Two-dimensional H₂⁺ at a bond length of 0.4 in an elliptical cavity, odd in z: finding a lower bound with a short, complete proof

An electron moves in the xz plane around two fixed nuclei on the z axis: A, of charge 1, at z = −0.2, and B, of charge 1, at z = 0.2. Its distances are a from A and b from B. A hard wall confines it to a + b ≤ 2. E is the lowest level that is odd in z. In atomic units, without the constant Coulomb energy between A and B,
  H = −∇²/2 + V, with V = −1/a − 1/b.
A large variational calculation gives E ≈ 1.71924 (computed). The task is to prove a lower bound without a basis set.

The configurations are |a − b| ≤ 0.4 ≤ a + b ≤ 2. Let c = (a² + b² − 0.16)/(2ab), the cosine of the angle between the directions to A and B. Also z = (a² − b²)/0.8. The lowest state is unique and has no nodes beyond those that its symmetry forces, so it is χ times a function of a and b that is symmetric in a and b, where χ = z. As ∇²χ = 0, ∇²(χf) = χΔf, where Δf = ∇²f + 2∇χ·∇f/χ. Then
  |∇a|² = 1, |∇b|² = 1, ∇a·∇b = c, Δa = 2/(5az) + 3/a, Δb = 3/b − 2/(5bz).

The local energy of φ = χ exp(−S) is
  W = Hφ/φ = V + ΔS/2 − |∇S|²/2.
For any state ψ of this form, integration by parts gives ⟨ψ|H − W|ψ⟩ = ∫|∇ψ − ψ∇φ/φ|²/2 ≥ 0, so E ≥ inf W (Barta's inequality). Here S must be finite inside the region. It may have cusps, but no kink across a line, which would add a delta function to W. To be checked by hand, the proof must be short, so allow at most 45 terms in the numerator of W minus a constant, as one fraction in a and b. Limits are for ε → 0⁺. Proved bounds are rounded outwards.

A beam search adds simple terms to S one at a time, within that limit, with constants sized from the variational calculation. At each step it keeps up to three forms of S, judged by their gap to the computed E and the length of the numerator, and in all it tries about 30. The steps below retrace the start of the winning form, and show in hindsight that all but the last fall short of the final bound. Each new term is compared with others that are picked afterwards, from those that do clearly worse, or from the best few of those that are too long for the search.

Start with S = α(a + b) + β ln(2 − a − b), for which
  W = α/(5az) − α/(5bz) + (3α − 2)/(2a) + (3α − 2)/(2b) − β/(5az(2 − a − b)) + β/(5bz(2 − a − b)) − 3β/(2a(2 − a − b)) − 3β/(2b(2 − a − b)) − β/(2 − a − b)² − βc/(2 − a − b)² − (α − β/(2 − a − b))² − c(α − β/(2 − a − b))².
A search over simple configurations finds a few that bound inf W from above.
  At a = 0.4 + ε, b = ε (at B), εW tends to C₁ = α/2 − 5β/16 − 1, which must not be negative.
  At a = 0.9, b = 0.5 (on the axis, on the side of B), W is W₁ = −2α² + 20αβ/3 − 50β²/9 + 278α/63 − 2440β/189 − 28/9.
So inf W ≤ W₁ + 32C₁/3 = −2α² + 20αβ/3 − 50β²/9 + 614α/63 − 3070β/189 − 124/9 = −15119/7938 − (126α − 210β − 307)²/7938. Whatever the coefficients, that is at most −1.9.

Some candidates for a term γf, with all the coefficients optimized (computed):
  f | terms in the numerator | best γ | inf W
  a² + b² | 34 | −0.15 | −1.2
  (a + b)² | 36 | −0.41 | 0.1
  ln(a + b) | 28 | 0.53 | 1.0
  ln(1 + a² + b²) | 55 | −0.19 | −1.4
  ln(0.5 + a²) + ln(0.5 + b²) | 85 | −0.11 | −1.4
Another candidate within the limit, 1/(a + b), does better at this step. But the winning form has f = ln(a + b), for which Δf = 2/(5az(a + b)) − 2/(5bz(a + b)) + 3/(a(a + b)) + 3/(b(a + b)) − 2(1 + c)/(a + b)², so that S = α(a + b) + β ln(2 − a − b) + γ ln(a + b).
The winning form has two more terms, a² + b² and (a − b)², which raise inf W to about 1.651 (computed). But no short proof is found beyond this step, so stop here.
This step's optimum has α ≈ 0.261, β ≈ −1.00 and γ ≈ 0.526. To leave room to round the coefficients, aim for E ≥ 0.9. The best bound proved along the way is E ≥ 1.4, with S = −(a + b)/12 − ln(2 − a − b) + 7 ln(a + b)/12 + (a² + b²)/4, but its proof is not short enough to check by hand.

Round the coefficients to fractions one at a time, optimizing the rest again. Repeat with larger denominators, and keep the shortest proof found. With S = (a + b)/3 − ln(2 − a − b) + ln(a + b)/2,
  ∂S/∂a = 1/3 + 1/(2 − a − b) + 1/(2(a + b)) = (6 + 7a + 7b − 2a² − 4ab − 2b²)/(6(2 − a − b)(a + b))
  ∂S/∂b = 1/3 + 1/(2 − a − b) + 1/(2(a + b)) = (6 + 7a + 7b − 2a² − 4ab − 2b²)/(6(2 − a − b)(a + b))
  ΔS = 2/(15az) − 2/(15bz) + 1/a + 1/b + 2/(5az(2 − a − b)) − 2/(5bz(2 − a − b)) + 3/(a(2 − a − b)) + 3/(b(2 − a − b)) + 2(1 + c)/(2 − a − b)² + 1/(5az(a + b)) − 1/(5bz(a + b)) + 3/(2a(a + b)) + 3/(2b(a + b)) − (1 + c)/(a + b)²
Multiply W − 0.9 by D = 1800ab(2 − a − b)²(a + b)², which is positive, one part at a time:
  D(V − 0.9) = −7200a³ − 21600a²b − 21600ab² − 7200b³ + 7200a⁴ + 22320a³b + 30240a²b² + 22320ab³ + 7200b⁴ − 1800a⁵ − 2520a⁴b + 1440a³b² + 1440a²b³ − 2520ab⁴ − 1800b⁵ − 1620a⁵b − 6480a⁴b² − 9720a³b³ − 6480a²b⁴ − 1620ab⁵
  DΔS/2 = −288 − 672a − 672b + 4056a² + 8112ab + 4056b² + 5304a³ + 15912a²b + 15912ab² + 5304b³ − 4500a⁴ − 18000a³b − 27000a²b² − 18000ab³ − 4500b⁴ + 900a⁵ + 4500a⁴b + 9000a³b² + 9000a²b³ + 4500ab⁴ + 900b⁵
  D|∇S|²/2 = 25ab(6 + 7a + 7b − 2a² − 4ab − 2b²)² + (6 + 7a + 7b − 2a² − 4ab − 2b²)²(−4 + 25a² + 25b²) + 25ab(6 + 7a + 7b − 2a² − 4ab − 2b²)²
    = −144 − 336a − 336b + 800a² + 1600ab + 800b² + 2212a³ + 6636a²b + 6636ab² + 2212b³ + 609a⁴ + 2436a³b + 3654a²b² + 2436ab³ + 609b⁴ − 700a⁵ − 3500a⁴b − 7000a³b² − 7000a²b³ − 3500ab⁴ − 700b⁵ + 100a⁶ + 600a⁵b + 1500a⁴b² + 2000a³b³ + 1500a²b⁴ + 600ab⁵ + 100b⁶
  N = D(W − 0.9) = −144 − 336a − 336b + 3256a² + 6512ab + 3256b² − 4108a³ − 12324a²b − 12324ab² − 4108b³ + 2091a⁴ + 1884a³b − 414a²b² + 1884ab³ + 2091b⁴ − 200a⁵ + 5480a⁴b + 17440a³b² + 17440a²b³ + 5480ab⁴ − 200b⁵ − 100a⁶ − 2220a⁵b − 7980a⁴b² − 11720a³b³ − 7980a²b⁴ − 2220ab⁵ − 100b⁶
Using the symmetry, put a = 1 + v/5 − 4w/5 and b = 1 − v/5 − 4w/5, with 0 ≤ v ≤ 1 and 0 ≤ w ≤ 1. Then
  3125N = 256wN₁
  N₁ = 95625 − 552750w + 1217000w² + 8100v²w − 1250320w³ − 12960v²w² + 593920w⁴ + 5184v²w³ − 103424w⁵
    = N₂ + 324v²wN₃
  N₂ = 95625 − 552750w + 1217000w² − 1250320w³ + 593920w⁴ − 103424w⁵ = 58000(1 − 3w + 2w²)² + 400w²(1 − w²)(3 − 5w)² + w³(1 − w)(200 + 1300w + 6627w²) + 20998(1 − w)⁵ + 16627(1 − w)⁶ + 2w + 15w² + 25w⁴ + 9w⁵
  N₃ = 25 − 40w + 16w² = 25(1 − w)² + 10w(1 − w) + w²
In the final forms, every term is a product of squares and of factors that are nonnegative in the allowed ranges, so W ≥ 0.9 everywhere, and E ≥ 0.9.